Spin-3/2 Ising model on the hexagonal lattice of chains, with J₁, J₂, J₃ and D

The infinite hexagonal lattice of chains consists of the integer points (x, y, z), with metric R² = 3x² + 3xy + 3y² + 2z². Each site has a doubled spin S = ±1 or ±3, and H = Σ J SᵢSⱼ + Σ D Sᵢ², counting each pair once, with couplings labelled by symmetry class.

class | R² | example | pairs per site
1 | 2 | (0,0,0) to (0,0,1) | 1
2 | 3 | (0,0,0) to (1,0,0) | 3
3 | 5 | (0,0,0) to (1,0,1) | 6

Bound the ground-state energy per site, E₀, for (J₁, J₂, J₃, D) = (3, 2, −1, 4), (−5, 1, 2, 1), (10, 9, 4, 24) and (12, 12, 8, 15).

With spatial averages Q = ⟨S²⟩ and C = ⟨SᵢSⱼ⟩, the energy per site is E = J₁C₁ + 3J₂C₂ + 6J₃C₃ + DQ. An inequality that holds in every state of a small cluster can be averaged over all the cluster's symmetry images. That makes it a linear constraint on these moments in any configuration, periodic or not. Below, a, b, c, … are the values on a cluster's sites, in order, and brackets give the classes of their pairs. Each step adds a constraint that the last optimum violates, and minimizes E again. The steps were picked from a wider search, with the final certificate known.

For (3, 2, −1, 4), E = 4Q + 3C₁ + 6C₂ − 6C₃. Term by term, E ≥ −131 at the moments (Q, C₁, C₂, C₃) = (1, −9, −9, 9).
On the pair a (0,0,0), b (1,0,0) [in class 2], ⟨(a+b)²⟩ = 2Q + 2C₂, so L₁ = Q + C₂ ≥ 0. It was −8 at the last optimum; now linear programming gives E ≥ −99 at (9, −9, −9, 9).
On the triangle a (0,0,0), b (0,1,0), c (1,0,1) [ab in class 2; ac, bc in 3], ⟨(a+b−c)²⟩ = 3Q + 2C₂ − 4C₃ ≥ 1, as the sum is odd, so L₂ = −1 + 3Q + 2C₂ − 4C₃ ≥ 0. It was −28; now E ≥ −57 at (9, −9, −9, 2).
On (0,0,0), (1,0,0), (0,1,0) [all pairs in class 2], (a+b+c)² ≥ 1 gives L₃ = −1 + 3Q + 6C₂ ≥ 0. It was −28; now E ≥ −43 at (9, −9, −13/3, 13/3).
On the sites of L₂, ab − ac − bc ≥ −9 in all 4³ states, so L₄ = 9 + C₂ − 2C₃ ≥ 0. It was −4; now E ≥ −113/3 at (19/3, −9, −3, 3).
On (0,0,0), (0,0,1) [in class 1], ⟨(a+b)²⟩ = 2Q + 2C₁, so L₅ = Q + C₁ ≥ 0. It was −8/3; now E ≥ −31 at (9, −9, −13/3, 7/3).
On the sites of L₃, ab + ac + bc ≥ −9 in all 4³ states, so L₆ = 3 + C₂ ≥ 0. It was −4/3; now E ≥ −89/3 at (19/3, −19/3, −3, 3).
The certificate is E + 89/3 = (1/3)L₂ + (7/3)L₄ + 3L₅ + 3L₆, in which no term is negative. From above, a search of periodic cells suggests S = −1 where 2x − 2y + 3z ≡ 0 mod 6; S = +1 for 3; S = −3 for 4, 5; otherwise S = +3 (6-site cell). Per cell SᵢSⱼ sums to −38 over 6, −54 over 18 and 108 over 36 pairs, which matches the optimum, so E₀ = −89/3.
Relative to the ordering energy (a uniformly random configuration’s energy minus this one’s), 20 + 89/3 = 149/3, the gap went 204%, 140%, 55%, 27%, 16%, 2.7%, 0, and dropping one constraint reopens it to 19% (L₄), 16% (L₅) or 2.7% (L₆). Dropping just L₂ costs nothing. For general couplings the multipliers are (D − J₁)/3 on L₂, (2J₁ − 9J₃ − 2D)/3 on L₄, J₁ on L₅ and 3J₂ + 3J₃ on L₆. Varying J₃ alone, the proof holds for −2 ≤ J₃ ≤ −2/9.

For (−5, 1, 2, 1), E = Q − 5C₁ + 3C₂ + 12C₃. With L₁ to L₆, E ≥ −467/3 at (19/3, 9, −3, −9).
On the sites of L₂, (a+b+c)² ≥ 1 gives L₇ = −1 + 3Q + 2C₂ + 4C₃ ≥ 0. It was −24; now E ≥ −129 at (9, 9, 5, −9).
On (0,0,0), (1,0,0), (0,0,1) [ac in 1; ab in 2; bc in 3], (b+2c−2a)² ≥ 1 gives L₈ = −1 + 9Q − 8C₁ − 4C₂ + 4C₃ ≥ 0. It was −48; now E ≥ −105 at (9, 9, −3, −5).
On the sites of L₈, (b+3c−3a)² ≥ 1 gives L₉ = −1 + 19Q − 18C₁ − 6C₂ + 6C₃ ≥ 0. It was −4; now E ≥ −313/3 at (9, 25/3, −19/9, −49/9).
On the sites of L₂, ab + ac + bc ≥ −9 in all 4³ states, so L₁₀ = 9 + C₂ + 2C₃ ≥ 0. It was −4; now E ≥ −253/3 at (9, 25/3, −7/9, −37/9).
On the rectangle a (0,0,0), b (1,0,0), c (0,0,1), d (1,0,1) [ac, bd in 1; ab, cd in 2; ad, bc in 3], ⟨(a−b−c+d)²⟩ = 4Q − 4C₁ − 4C₂ + 4C₃, so L₁₁ = Q − C₁ − C₂ + C₃ ≥ 0. It was −8/3; now E ≥ −81 at (9, 9, −3, −3).
The certificate is E + 81 = (9/2)L₆ + (7/2)L₁₀ + 5L₁₁ + 4(9 − Q). Take S = −3 where y ≡ 0 mod 2; otherwise S = +3 (2-site cell). Per cell SᵢSⱼ sums to 18 over 2, −18 over 6 and −36 over 12 pairs, which matches the optimum, so E₀ = −81.
Relative to the ordering energy, 5 + 81 = 86, the gap went 87%, 56%, 28%, 27%, 3.9%, 0, and dropping one constraint reopens it to 16% (L₁₀) or 3.9% (L₁₁). Dropping just L₆ costs nothing. As C₃ = −3 − (1/2)L₆ + (1/2)L₁₀, any configuration within ε of E₀ has −3 − (1/9)ε ≤ C₃ ≤ −3 + (1/7)ε.

For (10, 9, 4, 24), E = 24Q + 10C₁ + 27C₂ + 24C₃. With L₁ to L₁₁, E ≥ −193/3 at (19/3, −19/3, −3, −3).
On the sites of L₈, (a+b+c)² ≥ 1 gives L₁₂ = −1 + 3Q + 2C₁ + 2C₂ + 2C₃ ≥ 0. It was −20/3; now E ≥ −31 at (19/3, −3, −3, −3).
On the tetrahedron a (0,0,0), b (0,1,0), c (0,0,1), d (1,0,1) [ac in 1; ab, cd in 2; ad, bc, bd in 3], ⟨(a+b+c+d)²⟩ = 4Q + 2C₁ + 4C₂ + 6C₃, so L₁₃ = 2Q + C₁ + 2C₂ + 3C₃ ≥ 0. It was −16/3; now E ≥ 11/3 at (1, −1/3, −1/3, −1/3).
On a (0,0,0), b (1,0,0), c (0,1,0), d (0,0,1), e (1,0,1) [ad, be in 1; ab, ac, bc, de in 2; ae, bd, cd, ce in 3], ⟨(a+b+c+d+e)²⟩ = 5Q + 4C₁ + 8C₂ + 8C₃ ≥ 1, so L₁₄ = −1 + 5Q + 4C₁ + 8C₂ + 8C₃ ≥ 0. It was −8/3; now E ≥ 31/3 at (1, 1/3, −1/3, −1/3).
The certificate is E − 31/3 = (5/6)L₃ + L₇ + (5/2)L₁₄ + 6(−1 + Q). Take S = −1 where 2x − 2y + 3z ≡ 0, 1, 4 mod 6; otherwise S = +1 (6-site cell). Per cell SᵢSⱼ sums to 2 over 6, −6 over 18 and −12 over 36 pairs, which matches the optimum, so E₀ = 31/3.
Relative to the ordering energy, 120 − 31/3 = 329/3, the gap went 68%, 38%, 6.1%, 0, and dropping one constraint reopens it to 3.0% (L₃), 0.81% (L₇) or 6.1% (L₁₄). For general couplings the multipliers are (3J₂ − J₁ − 3J₃)/6 on L₃, (3J₃ − J₁)/2 on L₇, J₁/4 on L₁₄ and (3J₁ − 6J₂ − 12J₃ + 4D)/4 on (−1 + Q). Varying J₃ alone, the proof holds for 10/3 ≤ J₃ ≤ 17/3. Below 10/3 the structure is beaten by S = −1 where y + z ≡ 0 mod 2; otherwise S = +1 (2-site cell), with moments (1, −1, −1/3, 1/3). Above 17/3 it is beaten by S = −1 where z ≡ 0 mod 2; otherwise S = +1 (2-site cell), with moments (1, −1, 1, −1).

For (12, 12, 8, 15), E = 15Q + 12C₁ + 36C₂ + 48C₃. With L₁ to L₁₄, E ≥ −105 at (19/3, 1/3, 1, −5).
On a (0,0,0), b (1,0,0), c (0,1,0), d (0,0,1), e (1,0,1), f (0,1,1) [ad, be, cf in 1; ab, ac, bc, de, df, ef in 2; ae, af, bd, bf, cd, ce in 3], ⟨(a+b+c+d+e+f)²⟩ = 6Q + 6C₁ + 12C₂ + 12C₃, so L₁₅ = Q + C₁ + 2C₂ + 2C₃ ≥ 0. It was −4/3; now E ≥ −89 at (19/3, 13/3, −5/3, −11/3).
The certificate is E + 89 = L₇ + 10L₁₀ + 12L₁₅. Take S = −1 where 2x − 2y + 3z ≡ 0 mod 6; S = +1 for 3; S = −3 for 1, 4; otherwise S = +3 (6-site cell). Per cell SᵢSⱼ sums to 34 over 6, −54 over 18 and −108 over 36 pairs, and the moments are (19/3, 17/3, −3, −3), so E₀ = −89.
Relative to the ordering energy, 75 + 89 = 164, the gap went 9.8%, 0, and dropping one constraint reopens it to 0.54% (L₇), 24% (L₁₀) or 9.8% (L₁₅). The simpler choice of S = −3 where z ≡ 0 mod 2; otherwise S = +3 (2-site cell) has moments (9, −9, 9, −9), so the certificate's nonzero term is L₇ = 8, and it lies 8 above the lower bound.

The searches whose results were kept took 0.3 s.